Weighted cluster bounds for the attractive Hubbard model on the face-centred cubic lattice at n = 1/2

Spin-½ electrons move on an infinite three-dimensional lattice. The bond vectors, in the lattice basis, are (1,0,0), (0,1,0), (0,0,1), (1,0,−1), (1,−1,0), (0,1,−1). Each site has twelve bonds.

  H = −Σ_bonds t T_ij + Σ_sites U d_i,

with T_ij = Σ_σ (c†_iσ c_jσ + h.c.), n_i = n_i↑ + n_i↓ and d_i = n_i↑ n_i↓. Here t = 1 and U = −2. There are n = 1/2 electrons per site, and e is the ground-state energy per site. How well do clusters of 2 to 8 sites, and stars, bound e from below?

Bounds are rounded outwards (lower ones down, upper ones up), and levels are rounded down unless marked “about”. Unless stated otherwise, gaps and percentages come from the printed numbers.

Single bonds. Sharing each site's terms equally among its bonds writes H as a sum of two-site operators h.
  6 per cell: h = −T_12 − (1/6)(d_1 + d_2). Its covalent and even ionic singlets form [[0, −2], [−2, −1/6]]. With N = 0 to 4 electrons the lowest levels are 0, −1, −1/12 − (1/12)√577 ≥ −2.0851, −7/6 and −1/3.
A bond holds N = 1 on average, and the cheapest mixture has N = 0 and 2, with weights 1/2 and 1/2, so e ≥ 6 × [1/2 × (0) + 1/2 × (−2.0851)] = −6.2553.

Stars. Give each site its own terms, with μ = −2.5, and half of each of its bonds. Its neighbours then enter through a single orbital 2, with hopping ½√(Σt²).
  Σt² = 12 × 1², so h = −√3 T_12 − 2 d_1 + 2.5 n_1, with lowest levels 0, 1.25 − 0.25√73 ≥ −0.8861, −1.8940, 1 and 3 for N = 0 to 4.
So e ≥ −1.8940 − 2.5 × 0.5 = −3.1440.

Upper bounds come from trial states. Uncorrelated sites, filled at random so as to minimize just the on-site terms, have energy −0.5. A Hartree–Fock state with no appreciable local spins and about equal densities on all sites gives e ≤ −2.6456. Separate rods holding 13/24 of the bonds, in matrix-product states of bond dimension 50, give e ≤ −1.9540. A gap is the distance from a lower bound to −2.6456, relative to the energy −0.5 + 2.6456 = 2.1456 gained over the uncorrelated sites.

Anderson's clusters. Averaging a ground state over the lattice's symmetries keeps its energy and gives equivalent terms equal means. So if a cluster operator h has the same total coefficient, for each type of term, as one cell of H − μ Σ n_i, then e − 0.5μ = ⟨h⟩, which is at least the lowest level λ of h over all sectors of particle number and Sᶻ. Each bound has its own best μ, and a cluster's means refer to a mixture of the lowest states of h with the right density. The table gives the lower bound on e when each total is shared equally, and when the shares are optimized. Sites are named by position, so 100 is the site at (1,0,0).
row | sites | shape | bonds | largest sector | equal weights | optimized | gap | seconds
(a) | 000 001 010 | triangle | 3 | 9 | −6.1730 | −6.1730 | 164% | <0.1
(b) | 000 001 010 100 | complete graph | 6 | 36 | −6.1311 | −6.1311 | 162% | <0.1
(c) | 010 011 100 101 110 | four triangles | 8 | 100 | −5.0306 | −4.9319 | 107% | 0.1
(d) | 001 002 010 011 101 | five triangles | 8 | 100 | −5.2840 | −5.0135 | 110% | 0.2
(e) | 001 010 011 100 101 110 | eight triangles | 12 | 400 | −4.2047 | −4.2047 | 73% | 0.2
(f) | 011 012 021 101 110 111 | eight triangles | 11 | 400 | −4.8765 | −4.3693 | 80% | 0.5
(g) | 001 002 010 011 100 101 110 | eleven triangles | 15 | 1225 | −4.2518 | −3.9748 | 62% | 1
(h) | 011 012 020 021 101 110 111 | ten triangles | 14 | 1225 | −4.4056 | −4.0646 | 66% | 1
(i) | 002 003 011 012 101 102 110 111 | 14 triangles | 18 | 4900 | −4.3889 | −3.9149 | 59% | 4
(j) | 010 011 012 020 021 101 110 111 | 13 triangles | 17 | 4900 | −4.3411 | −3.8771 | 57% | 8
With equal weights (g), (h), (i) and (j) each lose to some smaller cluster. Optimized, (g) with 7 sites beats every equal-weight row. At equal size, optimized (j) beats (i) despite having fewer bonds. No row reaches the star bound.

Number the sites as listed, from 1. Row (c) has bonds 12 13 15 24 25 34 35 45. Its optimized weights, at μ = −0.44, round to
  h = −3.83(T_12 + T_13 + T_24 + T_34)/4 − 2.17(T_15 + T_25 + T_35 + T_45)/4 − 1.33(d_1 + d_2 + d_3 + d_4)/4 − 0.67 d_5 + 0.63(n_1 + n_2 + n_3 + n_4)/4 − 0.19 n_5.
With 0, 1, 2, … electrons the lowest levels are about 0.00, −2.31, −4.712, −4.62, −4.712, −4.62, −4.704, −4.60, −4.688, −2.86, −1.12. The proved minimum gives e ≥ −4.7120 − 0.44 × 0.5 = −4.9320. A separate certificate, not shown, has less rounded coefficients, and its own minimum over all particle numbers gives −4.9319.

Row (f) has bonds 12 13 14 15 16 23 26 36 45 46 56. Its optimized weights, at μ = −1.42, round to
  h = −6.23(T_12 + T_13 + T_14 + T_15 + T_26 + T_36 + T_46 + T_56)/8 + 0.23 T_16 − 2(d_1 + d_6)/2 + 1.42(n_1 + n_6)/2.
The levels are about 0.00, −1.78, −3.660, −3.660, −3.660, −3.660, −3.660, −3.660, −3.660, −3.650, −3.650, −1.33, 0.84. The proved minimum gives e ≥ −3.6600 − 1.42 × 0.5 = −4.3700. A separate certificate with less rounded coefficients gives −4.3693.

Row (i) has bonds 12 13 14 15 16 24 26 34 35 37 38 46 48 56 57 58 68 78. In its certificate, at μ = −2.63, h is the sum over rows of the coefficient times the average of the operators.
operators | equal share | mean at equal shares (uncertified) | optimized coefficient, rounded
T_ij, total −6:
  T_12, T_24, T_26, T_37, T_57, T_78 | 1/3 | 0.96 | −1.53
  T_13, T_15, T_34, T_48, T_56, T_68 | 1/3 | 0.26 | −2.89
  T_14, T_16, T_35, T_38, T_46, T_58 | 1/3 | 0.91 | −1.58
d_i, total −2:
  d_1, d_3, d_4, d_5, d_6, d_8 | 3/4 | 0.06 | −1.91
  d_2, d_7 | 1/4 | 0.12 | −0.09
n_i, total 2.63:
  n_1, n_3, n_4, n_5, n_6, n_8 | 3/4 | 0.46 | 2.05
  n_2, n_7 | 1/4 | 0.63 | 0.58
The levels are about 0.00, −1.27, −2.596, −2.582, −2.600, −2.568, −2.593, −2.55, −2.578, −2.19, −1.82, −0.92, −0.13, 0.76, 1.56, 2.45, 3.26. The proved minimum gives e ≥ −2.5999 − 2.63 × 0.5 = −3.9149. Equal weights let ⟨T_12⟩ exceed ⟨T_13⟩ by 0.70, and the optimum brings both to about 0.62.

Reweighting (i) gains 0.4740, or 27% of its gap at equal weights. By the unrounded bounds of separate runs, reweighting only T_ij gives 99% of that gain, only n_i gives 6% and only d_i gives 4%. Reweighting all but T_ij gives 6%, all but n_i gives over 99% and all but d_i gives 99%.

The gap 1.2693 of (i) splits among the terms of H by the difference of their uncertified means:
term | coefficient per site | mean in the bound | in the best trial state | part of the gap
T_ij | −6 | 0.6193 | 0.4201 | 1.195
d_i | −2 | 0.0995 | 0.0625 | 0.074

Result: −3.1440 ≤ e ≤ −2.6456, a gap of 23%. The lower bound comes from the stars, as worked above.